Building a superpotential for a Coulomb centre inside an attractive shell, one function at a time

In the continuum in three dimensions, H = −½∇² + V(r) in atomic units, with V(r) = −1/r − e^(−(r − 6)²). Bound the lowest level E with ℓ = 3 and with ℓ = 6 by factorizing H. Errors are relative to the binding energy.

Bounds are rounded outwards (lower ones down, upper ones up). Errors come from the printed numbers, unless stated otherwise.

For ℓ = 3 and any φ(r), let A = d/dr − 4/r + φ. On reduced radial functions H = ½A†A + L, where L = V + ½(φ′ + 8φ/r − φ²), so E ≥ inf L (Barta), as A†A ≥ 0. If the solution of Au = 0 has a finite norm and energy, it gives the upper bound ⟨L⟩. Maximizing inf L is a convex problem. Of 27 candidate terms, each step adds the one that does best and can be rounded and proved in interval arithmetic, with near ties going to the shorter formula. A few of the others, picked by rank, are compared with it, using unrounded and uncertified optima. The tables give each step's bounds, L at a few radii, and the time to round and prove the lower bound. Errors are measured from the middle of the node count's interval.

1. Alone, a constant leaves an error of 101%. Using 1/(20 + r) instead would make it about the same, and using e^(−0.05r) instead would make it about the same. With φ = 0.7, L = 1.8/r − 0.245 − e^(−(r − 6)²) ≥ −0.946, tightest at r ≈ 6.0. Here u = r⁴ exp(−0.7r).
2. Adding r e^(−0.04r²) removes 21% of the error. That gain would be 82% as large with r e^(−0.5r), 25% with e^(−0.1r) and under 1% with 1/r. With φ = 1.3 − 0.5r e^(−0.04r²), L = 4.2/r − 0.845 − e^(−(r − 6)²) − 2.25e^(−0.04r²) + 0.65r e^(−0.04r²) + 0.02r²e^(−0.04r²) − 0.125r²e^(−0.08r²) ≥ −0.845, tightest at r ≈ 6.0 and ∞. Here u = r⁴ exp(−1.3r − 6.25e^(−0.04r²)).
3. Adding e^(−0.1r) removes 30% of the error. That gain would be 95% as large with r/√(400 + r²), 76% with 1/(10 + r) and 38% with 1/r. With φ = −1 − 2r e^(−0.04r²) + 7.9e^(−0.1r), L = −5/r − 0.5 + 31.6e^(−0.1r)/r + 7.505e^(−0.1r) − 31.205e^(−0.2r) − e^(−(r − 6)²) − 9e^(−0.04r²) − 2r e^(−0.04r²) + 0.08r²e^(−0.04r²) + 15.8r e^(−0.02r(5 + 2r)) − 2r²e^(−0.08r²) ≥ −0.734, tightest at r ≈ 5.9.

A validated node count gives −0.4706 < E < −0.4705.
step | lower | error | upper | error | L(4) | L(5.3) | L(6.1) | L(6.9) | L(9) | time
1 | −0.946 | 101% | −0.255 | 46% | 0.187 | −0.518 | −0.940 | −0.429 | −0.045 | 10 ms
2 | −0.845 | 80% | −0.394 | 16% | −0.016 | −0.465 | −0.828 | −0.339 | −0.190 | 30 ms
3 | −0.734 | 56% | u ∉ L² | – | −0.311 | −0.495 | −0.714 | −0.255 | −0.523 | 60 ms

Refitting without one term multiplies the final unrounded error by 1.1 (a constant), 1.8 (r e^(−0.04r²)) and 1.4 (e^(−0.1r)). At step 3 the dual optimum (uncertified), the lowest-energy distribution that these terms can't rule out, puts probabilities 0.8489, 0.1421 and 0.0090 at r ≈ 5.97, 10.3 and 66.3. Its ⟨r⟩ ≈ 7.13 and ⟨V⟩ ≈ −1.00 compare with the true 6.09 and −0.827.

For ℓ = 6, L = V + ½(φ′ + 14φ/r − φ²).

1. Alone, a constant leaves an error of 712%. With φ = 1, L = 6/r − 0.5 − e^(−(r − 6)²) ≥ −0.507, tightest at r ≈ 6.1 and ∞. Here u = r⁷ exp(−r).
2. Adding r e^(−0.0025r²) removes 11% of the error. That gain would be 93% as large with r/(100 + r²). With φ = 0.3 + 0.13r e^(−0.0025r²), L = 1.1/r − 0.045 + 0.975e^(−0.0025r²) − 0.039r e^(−0.0025r²) − 0.000325r²e^(−0.0025r²) − 0.00845r²e^(−0.005r²) − e^(−(r − 6)²) ≥ −0.456, tightest at r ≈ 6.1 and 18. Here u = r⁷ exp(26e^(−0.0025r²) − 0.3r).

A validated node count gives −0.06241 < E < −0.06240.
step | lower | error | upper | error | L(4) | L(5.5) | L(6.3) | L(7.3) | L(10) | time
1 | −0.507 | 712% | 0.056 | 190% | 0.982 | −0.188 | −0.462 | 0.137 | 0.100 | 10 ms
2 | −0.456 | 631% | 0.0186 | 130% | 0.869 | −0.148 | −0.411 | 0.165 | −0.017 | 30 ms

At step 2 the dual optimum (uncertified), the lowest-energy distribution that these terms can't rule out, puts probabilities 0.876 and 0.124 at r ≈ 6.02 and 17.5. Its ⟨r⟩ ≈ 7.44 and ⟨V⟩ ≈ −1.03 compare with the true 6.45 and −0.774.

These factorizations alone put the excitation energy below 0.76.